A screened interlayer exciton

For layers 1 apart with screening length r₀ = 1, the attraction is modelled as v = ∫₀^∞ e^(−t) dt/√(r² + 1 + t²). In excitonic units the relative motion in the continuum plane has H = −½∇² + V, with V = −v. Enclose E, the third level with angular momentum m = 1.

Bounds are rounded outwards (lower ones down, upper ones up), and coefficients so as to lower each tangent and raise the parabola. Gaps and percentages come from the printed numbers.

On radial functions, with measure r dr, H = −½(d²/dr² + (1/r)d/dr) + 0.5/r² + V. Near 0, v ≈ 0.7546, and far out v ≈ 1/r − 1.5/r³. Since V ≥ −1/r, the Coulomb level with two nodes, n = 7/2, gives E ≥ −1²/(2·3.5²) = −2/49. V is convex in 1/r, so it lies above its tangent at r = 13, −0.00127 − 0.9751/r. Hence E ≥ −0.00127 − 0.9751²/(2·3.5²) ≥ −0.04008. V is concave in r², so it lies below the parabola −0.04046 + 0.000009839r² that touches at r = 37. Its frequency is ω = √0.000019678, so E ≤ −0.04046 + 6ω ≤ −0.01384.

Some values, each from the unrounded v:
r | r·v | V | tangent | parabola
0.6 | 0.405 | −0.675 | −1.63 | −0.0405
2 | 0.802 | −0.401 | −0.489 | −0.0404
5 | 0.951 | −0.190 | −0.196 | −0.0402
10 | 0.986 | −0.0986 | −0.0988 | −0.0395
20 | 0.996 | −0.0498 | −0.0500 | −0.0365
30 | 0.998 | −0.0333 | −0.0338 | −0.0316
50 | 0.999 | −0.0200 | −0.0208 | −0.0159
100 | 1.00 | −0.0100 | −0.0110 | 0.0579

Temple's E ≥ ⟨H⟩ − variance/(ρ − ⟨H⟩) needs a floor ρ under all but three levels of m = 1. The tangent at r = 20, with n = 9/2, gives −0.00037 − 0.9891²/(2·4.5²) ≥ −0.02453. That is used as ρ.

Lehmann's and Ritz's bounds from r (1 + αr)exp(−αr), with a geometric sequence of α chosen afresh in each row. The moments (uncertified) are Ritz's, and the variance is that of the mixture with the highest Temple bound. Gaps are relative to the binding at the best upper bound.
functions | first α | ratio | ⟨r⟩ | ⟨v⟩ | variance | lower | upper | gap/binding | seconds, given the α
3 | 0.2 | 1.5 | 21.7 | 0.0617 | 8.4e-6 | −0.03578 | −0.03495 | 0.024 | 0.01
4 | 0.2 | 1.5 | 21.4 | 0.0637 | 2.1e-6 | −0.03520 | −0.03499 | 0.0060 | 0.01
5 | 0.2 | 1.3 | 21.1 | 0.0649 | 3.1e-6 | −0.03519 | −0.03499 | 0.0057 | 0.01
7 | 0.2 | 1.3 | 20.9 | 0.0650 | 5.9e-7 | −0.035077 | −0.035027 | 0.0014 | 0.02
10 | 0.2 | 1.3 | 20.9 | 0.0650 | 1.6e-7 | −0.0350386 | −0.0350310 | 2.2e-4 | 0.04
14 | 0.1 | 1.3 | 20.9 | 0.0650 | 1.6e-10 | −0.035033216 | −0.035033201 | 4.3e-7 | 0.03

So −0.035033216 ≤ E ≤ −0.035033201. Half of the variance comes from r < 1.8 with three functions, and from r < 5.0 with 14. Relative to the binding energy, the earlier lower bounds fall short of the best upper one by 17% (Coulomb) and 14% (tangent).

Some low levels:
m, level | tangent | parabola | lower | upper
0, 1 | −0.4601 | −0.2764 | −0.345947 | −0.345946
1, 1 | −0.1712 | −0.1104 | −0.152930 | −0.152929
0, 2 | −0.1712 | −0.0537 | −0.107747 | −0.107744
2, 1 | −0.0754 | −0.0537 | −0.072832 | −0.072831
1, 2 | −0.0754 | −0.0308 | −0.064418 | −0.064416
0, 3 | −0.0754 | −0.01988 | −0.050792 | −0.050788
So 2p lies at least 0.0451 below 2s, with which 1/r makes it degenerate. The first two s levels' upper bounds give binding energies in the ratio 3.2, against 9 for 1/r.